A lower bound worked in full for chlorine monoxide (ClO) at 2.3 Å, (5e, 4o)

The bond is stretched from 1.59 to 2.3 Å. H is the Coulomb Hamiltonian of 5 electrons in the 4 natural orbitals of a ²B₂ CASSCF/cc-pVDZ solution, with 10 inner orbitals (6 a₁, 2 b₁, 2 b₂) kept full.

Orbitals (C2v labels; main atomic weights):
1 (b₁): π*; O 2p 59%, Cl 3p 41%
2 (a₁): σ; O 2p 51%, Cl 3p 48%
3 (b₂): O 2pπ
4 (a₁): σ*; Cl 3p 51%, O 2p 48%

With E_pq = Σ_σ a†_pσ a_qσ, and leaving out the constant energy of the nuclei and inner orbitals, H = Σ h_pq E_pq + ½ Σ (pq|rs)(E_pq E_rs − δ_qr E_ps). The integrals below, rounded to whole millihartrees (mEh), define this finite model, whose lower bounds say nothing about the continuum. Those not related to them by permutation symmetry are zero.
h₁₁ = −2363, h₂₂ = −2266, h₃₃ = −2675, h₄₄ = −2164, h₂₄ = 490
(11|11) = 481, (22|22) = 461, (33|33) = 827, (44|44) = 496, (11|22) = 427, (11|33) = 525, (11|44) = 445, (22|33) = 485, (22|44) = 473, (33|44) = 506
(12|12) = 17, (13|13) = 25, (14|14) = 20, (23|23) = 21, (24|24) = 218, (34|34) = 22
(11|24) = −96, (12|14) = −6, (22|24) = −68, (23|34) = −20, (24|33) = −253, (24|44) = −74

Enclose its lowest doublet energy E by a trial state and a certificate short enough to check.

Energy bounds are rounded outwards (lower ones down, upper ones up), and floors on eigenvalues and the certificate's constant are rounded down. Gaps come from the printed energies.

The determinant Φ with occupations |2210⟩ has E₀ = 2h₁₁ + 2h₂₂ + h₃₃ + (11|11) + (22|22) + 4(11|22) + 2(11|33) + 2(22|33) − 2(12|12) − (13|13) − (23|23) = −7343. These orthogonal functions have its spin:
E₄₂²Φ/2, with coupling to Φ (24|24) = 218, lies −2h₂₂ + 2h₄₄ − (22|22) + (44|44) − 4(11|22) + 4(11|44) − 2(22|33) + 2(33|44) + 2(12|12) − 2(14|14) + (23|23) − (34|34) = 346 above it
E₄₃E₃₂Φ, with squared norm 2 and coupling to Φ h₂₄ + 2(11|24) − (12|14) + (22|24) + (23|34) + (24|33) = −37
On Φ and these, H − E₀ has the lower triangle [0; 218, 346; −37, 17, 183]. The coefficients 1, −0.48, 0.11 give E ≤ −7343 − 137.2825/1.2546 ≤ −7452.42. Full CI, which is numerically exact, gives E ≤ −7458.621, so the correlation energy E₀ − E is 115.621 mEh.

On 5 electrons, H is a sum over pairs of K = (h + h′)/4 + v, where h and h′ act on the pair's two electrons and v is their repulsion. A doublet has on average 4 singlet and 6 triplet pairs. Each costs at least K's lowest eigenvalue for its spin (the D condition). The normalized pair 11 has 2×(−2363)/4 + 481 = −700.5, and 12 has (−2363 − 2266)/4 + 427 ± 17. Here are K's blocks, as rounded lower triangles, each with a floor on its eigenvalues that was proved by exact elimination.
Singlet 11, 22, 24, 33, 44: [−700.5; 17.0, −672.0; −8.5, 77.1, −416.5; 25.0, 21.0, −28.3, −510.5; 20.0, 218.0, 68.6, 22.0, −586.0] ≥ −851.9
Singlet 12, 14: [−713.3; 20.5, −666.8] ≥ −721.1
Singlet 13: −709.5
Singlet 23, 34: [−729.3; −150.5, −681.8] ≥ −858.0
Triplet 12, 14: [−747.3; 32.5, −706.8] ≥ −765.4
Triplet 13: −759.5
Triplet 23, 34: [−771.3; 110.5, −725.8] ≥ −861.4
Triplet 24: −852.5
So E ≥ −4×858.0 − 6×861.4 = −8600.4, a gap of 988% of the correlation energy.

Holes give the Q condition. The full shell has the Fock elements F₁₁ = −2363 + 481 + 2×427 − 17 + 2×525 − 25 + 2×445 − 20 = 850, F₂₂ = −2266 + 461 + 2×427 − 17 + 2×485 − 21 + 2×473 − 218 = 709, F₃₃ = −2675 + 827 + 2×525 − 25 + 2×485 − 21 + 2×506 − 22 = 1116, F₄₄ = −2164 + 496 + 2×445 − 20 + 2×473 − 218 + 2×506 − 22 = 920 and F₂₄ = −324, and the energy tr(h + F) = −5873. Its 3 holes have −F for h and the same repulsion, and form 1.5 singlet and 1.5 triplet pairs.
Singlet 11, 22, 24, 33, 44: [−369.0; 17.0, −248.0; −8.5, 132.9, −123.5; 25.0, 21.0, −28.3, −289.0; 20.0, 218.0, 124.5, 22.0, −424.0] ≥ −573.9
Singlet 12, 14: [−335.5; 60.0, −420.0] ≥ −451.2
Singlet 13: −433.0
Singlet 23, 34: [−406.5; −111.0, −490.0] ≥ −566.9
Triplet 12, 14: [−369.5; 72.0, −460.0] ≥ −499.8
Triplet 13: −483.0
Triplet 23, 34: [−448.5; 71.0, −534.0] ≥ −574.2
Triplet 24: −559.5
So E ≥ −5873 − 1.5×573.9 − 1.5×574.2 ≥ −7595.2, a gap of 118%.

Subtracting squares first does better. Let γ_pq = ⟨E_pq⟩ and Γ_pq,rs = Σ_στ ⟨a†_pσ a†_qτ a_sτ a_rσ⟩ = Γ_qp,sr = Γ_rs,pq in a real state, so that ⟨H⟩ = Σ h_pq γ_pq + ½ Σ (pr|qs) Γ_pq,rs. ‖B‖² is ⟨B†B⟩ summed over any spin components, P†_pq = a†_p↑a†_q↓ + a†_q↑a†_p↓ (one term if p = q), and σ_pq = a†_p σ a_q with Pauli's matrices.
s₁ = ‖E₂₄ − 0.67E₃₃ + 0.52E₄₂ + 0.69‖² = 0.4761 + 0.2704γ₂₂ − 0.4757γ₃₃ + γ₄₄ + 2.0976γ₂₄ + 1.2704Γ₂₄,₄₂ + 0.4489Γ₃₃,₃₃ + 1.04Γ₂₂,₄₄ − 2.0368Γ₂₃,₄₃
s₂ = ‖P†₂₂ + 0.5P†₄₄ + 0.37P†₂₄‖² = 1.5238 − 1.1369γ₂₂ − 0.3869γ₄₄ − 1.11γ₂₄ + 0.5Γ₂₂,₂₂ + 0.1369Γ₂₄,₂₄ + 0.1369Γ₂₄,₄₂ + 0.125Γ₄₄,₄₄ + 0.74Γ₂₂,₂₄ + 0.5Γ₂₂,₄₄ + 0.37Γ₂₄,₄₄
s₃ = ‖P†₂₃ − 0.47P†₃₄‖² = 2.4418 − γ₂₂ − 1.2209γ₃₃ − 0.2209γ₄₄ + 0.94γ₂₄ + Γ₂₃,₂₃ + Γ₂₃,₃₂ + 0.2209Γ₃₄,₃₄ + 0.2209Γ₃₄,₄₃ − 0.94Γ₂₃,₃₄ − 0.94Γ₂₃,₄₃
s₄ = ‖P†₃₃ + 0.2P†₁₁‖² = 1.04 − 0.04γ₁₁ − γ₃₃ + 0.02Γ₁₁,₁₁ + 0.5Γ₃₃,₃₃ + 0.2Γ₁₁,₃₃
s₅ = ‖P†₂₄ − 0.3P†₂₂ − 0.13P†₄₄‖² = 2.1069 − 1.09γ₂₂ − 1.0169γ₄₄ + 0.86γ₂₄ + 0.045Γ₂₂,₂₂ + Γ₂₄,₂₄ + Γ₂₄,₄₂ + 0.00845Γ₄₄,₄₄ − 0.6Γ₂₂,₂₄ + 0.039Γ₂₂,₄₄ − 0.26Γ₂₄,₄₄
s₆ = ‖σ₂₂‖² = 3γ₂₂ − 3Γ₂₂,₂₂
s₇ = ‖E₁₄ − 0.69E₁₂ − 0.33E₂₁ + 0.24E₄₁‖² = 0.1665γ₁₁ + 0.4761γ₂₂ + γ₄₄ − 1.38γ₂₄ + 0.585Γ₁₂,₂₁ + 1.0576Γ₁₄,₄₁ + 0.4554Γ₁₁,₂₂ − 0.9912Γ₁₁,₂₄ + 0.48Γ₁₁,₄₄ − 1.5384Γ₁₂,₄₁
s₈ = ‖P†₁₃‖² = 2 − γ₁₁ − γ₃₃ + Γ₁₃,₁₃ + Γ₁₃,₃₁
s₉ = ‖E₁₂ + 0.7E₁₄ + 0.13E₂₁ + 0.11E₄₁‖² = 0.029γ₁₁ + γ₂₂ + 0.49γ₄₄ + 1.4γ₂₄ + 1.0169Γ₁₂,₂₁ + 0.5021Γ₁₄,₄₁ + 0.26Γ₁₁,₂₂ + 0.402Γ₁₁,₂₄ + 0.154Γ₁₁,₄₄ + 1.4286Γ₁₂,₄₁
s₁₀ = ‖P†₁₁ − 0.2P†₃₃‖² = 1.04 − γ₁₁ − 0.04γ₃₃ + 0.5Γ₁₁,₁₁ + 0.02Γ₃₃,₃₃ − 0.2Γ₁₁,₃₃

In ⟨H⟩ − 135s₁ − 100s₂ − 22s₃ − 107.4s₄ − 34s₅ − 7.2s₆ − 18s₇ − 29.9s₈ − 11s₉ − 16.8s₁₀, these coefficients change:
constant: −0.4761×135 − 1.5238×100 − 2.4418×22 − 1.04×107.4 − 2.1069×34 − 2×29.9 − 1.04×16.8 ≥ −530.98
γ₁₁: −2363 + 0.04×107.4 − 0.1665×18 + 29.9 − 0.029×11 + 16.8 = −2315.32
γ₂₂: −2266 − 0.2704×135 + 1.1369×100 + 22 + 1.09×34 − 3×7.2 − 0.4761×18 − 11 ≈ −2170.92
γ₃₃: −2675 + 0.4757×135 + 1.2209×22 + 107.4 + 29.9 + 0.04×16.8 ≈ −2445.95
γ₄₄: −2164 − 135 + 0.3869×100 + 0.2209×22 + 1.0169×34 − 18 − 0.49×11 ≈ −2244.27
γ₂₄: 980 − 2.0976×135 + 1.11×100 − 0.94×22 − 0.86×34 + 1.38×18 − 1.4×11 ≈ 767.34
Γ₁₁,₁₁: 240.5 − 0.02×107.4 − 0.5×16.8 ≈ 229.95
Γ₁₂,₂₁: 17 − 0.585×18 − 1.0169×11 ≈ −4.72
Γ₁₃,₁₃: 525 − 29.9 = 495.1
Γ₁₃,₃₁: 25 − 29.9 = −4.9
Γ₁₄,₄₁: 20 − 1.0576×18 − 0.5021×11 ≈ −4.56
Γ₂₂,₂₂: 230.5 − 0.5×100 − 0.045×34 + 3×7.2 = 200.57
Γ₂₃,₂₃: 485 − 22 = 463
Γ₂₃,₃₂: 21 − 22 = −1
Γ₂₄,₂₄: 473 − 0.1369×100 − 34 = 425.31
Γ₂₄,₄₂: 218 − 1.2704×135 − 0.1369×100 − 34 ≈ −1.19
Γ₃₃,₃₃: 413.5 − 0.4489×135 − 0.5×107.4 − 0.02×16.8 ≈ 298.86
Γ₃₄,₃₄: 506 − 0.2209×22 ≈ 501.14
Γ₃₄,₄₃: 22 − 0.2209×22 ≈ 17.14
Γ₄₄,₄₄: 248 − 0.125×100 − 0.00845×34 ≈ 235.21
Γ₁₁,₂₂: 17 − 0.4554×18 − 0.26×11 ≈ 5.94
Γ₁₁,₂₄: −12 + 0.9912×18 − 0.402×11 ≈ 1.42
Γ₁₁,₃₃: 25 − 0.2×107.4 + 0.2×16.8 = 6.88
Γ₁₁,₄₄: 20 − 0.48×18 − 0.154×11 ≈ 9.67
Γ₁₂,₄₁: −12 + 1.5384×18 − 1.4286×11 ≈ −0.02
Γ₂₂,₂₄: −136 − 0.74×100 + 0.6×34 = −189.6
Γ₂₂,₄₄: 218 − 1.04×135 − 0.5×100 − 0.039×34 ≈ 26.27
Γ₂₃,₃₄: −40 + 0.94×22 = −19.32
Γ₂₃,₄₃: −506 + 2.0368×135 + 0.94×22 ≈ −210.35
Γ₂₄,₄₄: −148 − 0.37×100 + 0.26×34 = −176.16
Sharing each, unrounded, among its equal moments gives new integrals, and a new K.
Singlet 11, 22, 24, 33, 44: [−697.76; 5.94, −684.32; 1.00, 1.58, −679.68; 6.88, 21.00, −28.28, −625.25; 9.67, 26.27, 11.08, 22.00, −651.71] ≥ −700.18
Singlet 12, 14: [−699.28; −0.09, −699.46] ≥ −699.50
Singlet 13: at least −700.12
Singlet 23, 34: [−692.22; −18.92, −654.27] ≥ −700.05
Triplet 12, 14: [−689.85; −0.07, −690.34] ≥ −690.35
Triplet 13: at least −690.32
Triplet 23, 34: [−690.22; −0.40, −688.55] ≥ −690.32
Triplet 24: at least −677.30
So E ≥ −530.98 − 4×700.18 − 6×690.35 = −7473.80, a gap of 13%, and with the short trial state −7473.80 ≤ E ≤ −7452.42.

What each square buys, with the weights optimized afresh each time:
square | E ≥ with those up to it | E ≥ with all but it
s₁ | −7652.7 | −7920
s₂ | −7608.9 | −7607.5
s₃ | −7579.5 | −7493.5
s₄ | −7564.3 | −7555.3
s₅ | −7547.7 | −7516.4
s₆ | −7538.1 | −7533.1
s₇ | −7511.6 | −7527.5
s₈ | −7495.2 | −7501.1
s₉ | −7482.6 | −7493.5
s₁₀ | −7471.8 | −7482.6

A semidefinite program over all squares of aa, a†a† and a†a (DQG) certifies −7463.52 (a gap of 4.2%, in 0.04 s). Adding T1 and T2′, the sums of two squares of cubic operators whose three-electron terms cancel, gives −7458.622 (exact but for rounding).